Ground state of 22 particles with the Riesz repulsion 1/r² in a 3D quartic trap

22 identical classical particles move in 3 dimensions, each with the energy U = ρ⁴/4 at distance ρ from the centre. Each of the 231 pairs adds v = 1/r², with r the straight-line distance. Enclose the lowest energy E₀ over all configurations.

Bounds are rounded outwards (lower ones down, upper ones up). Gaps come from the printed bounds.

The tangent in r² at r = 2.13 gives v ≥ 0.44082 − 0.048583r² (rounded outwards). As Σ_pairs r² ≤ 22 Σρ², each particle is left with U − 1.068826ρ² ≥ −1.1424, and E₀ ≥ 76.6.

The best of 600 numerical descents (point group C2v), with its particles grouped by ρ, and with distances and energies from the unrounded positions:
particles | ρ | nearest r | ΣU | Σv within
1 | 0.003 | 1.584 | 1×10⁻¹¹ | 0
21 | 1.58 to 1.6 | 1.2 to 1.31 | 33.7733 | 59.2665
Pairs between rows add 8.2801. The total, verified and rounded up, gives E₀ ≤ 101.32.

Let K(x, x′) = Σ_m K_m(ρ, ρ′) P_m(cos γ), with Legendre polynomials of the angle γ at the centre. If each K_m is a positive semidefinite form in a few functions of ρ, then Σ_ij K, with i = j included, is a sum of squares. Subtracting it and sharing the one-body terms among the pairs gives E₀ ≥ 231 min [v − 2K(x, x′) + W(x) + W(x′)] with W = [U − K(x, x)]/21. With functions adapted to the trial configuration above, a semidefinite program picks K at sampled positions, and the minimum is then bounded rigorously on small cells, and far out by the growth of U. Its dual, the relaxed optimum, is a pair distribution that no configuration need have. The table gives its (uncertified) particle count and mean ρ in zones cut midway between the rows above, omitting zones with under 0.01 and merging neighbours whose means nearly coincide. Gaps are relative to 22a|v′(a)| = 30.1, with a = 1.21 the median nearest distance.
functions for m = 0, 1, … | relaxed optimum | lower bound | gap | seconds
3 1 1 1 | 0.5 at 0.62, 21.5 at 1.5 | 92.01 | 31% | 6.0
4 2 2 1 1 1 | 22 at 1.53 | 99.21 | 7.0% | 7.7
5 3 2 2 2 1 1 | 0.9 at 0.42, 21.1 at 1.59 | 100.83 | 1.6% | 7.2
5 4 3 3 2 2 2 1 1 | 0.98 at 0.01, 21.02 at 1.59 | 101.03 | 0.96% | 8.2
6 5 4 3 3 3 2 2 2 1 1 0 1 | 1 at ≈0, 21 at 1.59 | 101.06 | 0.86% | 12

A harmonic costs nothing on a thin shell where its own sum vanishes. On the trial's largest row, the unrounded angles give Σ_ij P_m(cos γ) = 3×10⁻⁵, 0.0002, 0.01, 0.22, 0.39, 0.18, 11.94, 104.11, 15.76, 17.99, 3.19, 5.46 for m = 1 to 12. Of the best kernel's gap of 0.26 (with shares from unrounded values), 41% is the trial's Σ_ij K, led by m = 7 (19%), m = 4 (10%) and m = 5 (9%). Passing from sampled positions to whole cells loses 6%, and the rest is pairs above the minimum.

The number n of particles with ρ < 0.8125 is 1 in the trial and 1 in the best kernel's relaxed optimum. Once n is fixed, pairs with two, one or no particles there can have separate minima. For n = 1 a new kernel gives 21 × 0.4451 + 210 × 0.43674 ≥ 101.06. One more kernel is made for n = 0 and one for n = 2 to 22 together (48 s in all), and each n takes the best bound from any kernel, the earlier ones included:
n | E, at least
0 | 101.18
1 | 101.06
2 | 101.72
3 | 102.48
4 to 22 | 103.22
Bounds above 101.32 rule out all but n = 0 and 1 for a ground state. In all, 101.06 ≤ E₀ ≤ 101.32, a gap of 0.86% against the tangent's 82%.